A moment hierarchy for spins 5/2 on a 22-site fragment of the simple cubic lattice

All 22 sites have spin s = 5/2. H = Σ J Sᵢ·Sⱼ over 33 bonds:
J = 1 on 1–2, 1–4, 2–5, 3–4, 3–9, 4–5, 4–11, 5–6, 5–12, 6–14, 7–8, 7–9, 8–10, 9–10, 9–11, 10–12, 10–17, 11–12, 11–13, 11–18, 12–14, 12–19, 13–14, 13–15, 13–20, 14–16, 15–16, 17–19, 18–19, 18–20, 18–21, 19–22, 21–22
It has 1.3×10¹⁷ states and 8 site symmetries. Enclose its ground-state energy E₀.

Bounds are rounded outwards (lower ones down, upper ones up). Gaps and percentages come from the printed bounds.

Luttinger–Tisza. As a matrix, J + diag(μ) ⪰ 0 for μ = 2 on {1,2,3,6,7,8,15,16,17,20,21,22}, 4 on {4,5,9,10,13,14,18,19} and 5 on {11,12}. Then H + ½Σ μSᵢ² is a sum of squares, and E₀ ≥ −½Σ μ s(s+1) = −½(12×2×8.75 + 8×4×8.75 + 2×5×8.75) ≥ −288.75. With s² instead, unentangled states have ⟨H⟩ ≥ −206.25.

Or split H into solvable pieces and their symmetry images, and add up the minima. S(A) sums the spins on the sites A:
  0.5 S₁₁·S(4,9,12,13,18) ≥ −0.5×(5/2)×(25/2 + 1) = −16.875; likewise S₁₂·S(5,10,11,14,19)
  0.5 S₄·S(1,3,5,11) ≥ −0.5×(5/2)×(10 + 1) = −13.75 [8 images]
  0.5 S₁·S(2,4) ≥ −0.5×(5/2)×(5 + 1) = −7.5 [8 images]
  0.5 S₃·S(4,9) ≥ −0.5×(5/2)×(5 + 1) = −7.5; likewise S₆·S(5,14), S₁₇·S(10,19) and S₂₀·S(13,18)
Pairs in several pieces get their full J: 2×0.5 = 1 on 1–2, 1–4, 3–4, 4–5, 4–11, 11–12 (and pairs equivalent by symmetry). So E₀ ≥ −2×16.875 − 8×13.75 − 8×7.5 − 4×7.5 = −233.75. Luttinger–Tisza's optimum would make 0.5 S₁₁·S(4,9,12,13,18) ≈ −21.9, below its minimum.

Matrix-product states of spin 0 keeping 10, 30, 100 and 300 multiplets (61 s) certify E₀ ≤ −222.16, −224.27, −224.65 and −224.68. From below, minimize ⟨H⟩ over moments that obey ⟨O†O⟩ ≥ 0 for O in a growing span of operators, and two commutator conditions that any ground state meets. Quadratics are Sᵢ·Sⱼ, Sᵢ×Sⱼ and the symmetric traceless tensors SᵢᵃSⱼᵇ (also with i = j). Gaps are relative to the best trial energy, −224.68:
  the identity and the 22 spins, which is Luttinger–Tisza with the best μ (37 moments, <0.1 s): E₀ ≥ −288.75, gap 29%
  + quadratics on the 33 bonds (360 moments, 0.2 s): E₀ ≥ −226.50, gap 0.81%
  + quadratics on 89 pairs within distance 2 (1410 moments, 3 s): E₀ ≥ −225.17, gap 0.22%
  + ⟨[H, Sᵢ·Sⱼ×Sₖ]⟩ = 0 on connected sites (1410 moments, 4 s): no gain at this precision
  + ⟨[O†, [H, O]]⟩ ≥ 0 on bonds (1410 moments, 5 s): no gain at this precision
So −10.235 ≤ E₀/22 ≤ −10.212. Entanglement gains at least −206.25 + 224.68 = 18.43, and the enclosure's width, 0.49, is 2.7% of that.

The quadratics gain 63.58 in reaching −225.17. That bound falls to −230.51 (8% of the gain lost) without Sᵢ·Sⱼ, falls to −271.33 (73% of the gain lost) without Sᵢ×Sⱼ and barely changes without the tensors.

Uncertified mean ⟨Sᵢ·Sⱼ⟩ in the last relaxation (trial state in brackets), for 61 of the 231 pairs:
  distance 1: −7.55 (−7.51) on 4 pairs like 1–2, −6.82 (−6.82) on 8 pairs like 1–4, −6.97 (−6.93) on 8 pairs like 3–4, −6.55 (−6.56) on 4 pairs like 4–5, −6.48 (−6.47) on 8 pairs like 4–11, −6.60 (−6.58) on 11–12
  distance 2: 5.87 (5.89) on 8 pairs like 1–3
  distance 3: −5.95 (−5.98) on 8 pairs like 1–6
  distance 4: 5.32 (5.35) on 4 pairs like 1–7
  distance 5: −5.39 (−5.40) on 8 pairs like 1–8
The pieces' gap of 4.0% arises as the trial state's unrounded correlations give 0.5 S₁₁·S(4,9,12,13,18) ≈ −16.23 against −16.875, 0.5 S₄·S(1,3,5,11) ≈ −13.39 against −13.75, 0.5 S₁·S(2,4) ≈ −7.17 against −7.5 and 0.5 S₃·S(4,9) ≈ −6.93 against −7.5.

With ⟨H⟩ at most the trial energy, quadratics and commutators certify that in any ground state ⟨Sᵢ·Sⱼ⟩, averaged over the 8 pairs like 4–11, is in [−6.57, −6.33], below the unentangled limit −6.25. Likewise S(S+1) ≤ 7.6, so the total spin is at most 2. As no loop is frustrated, Lieb–Mattis does better, and gives exactly 0.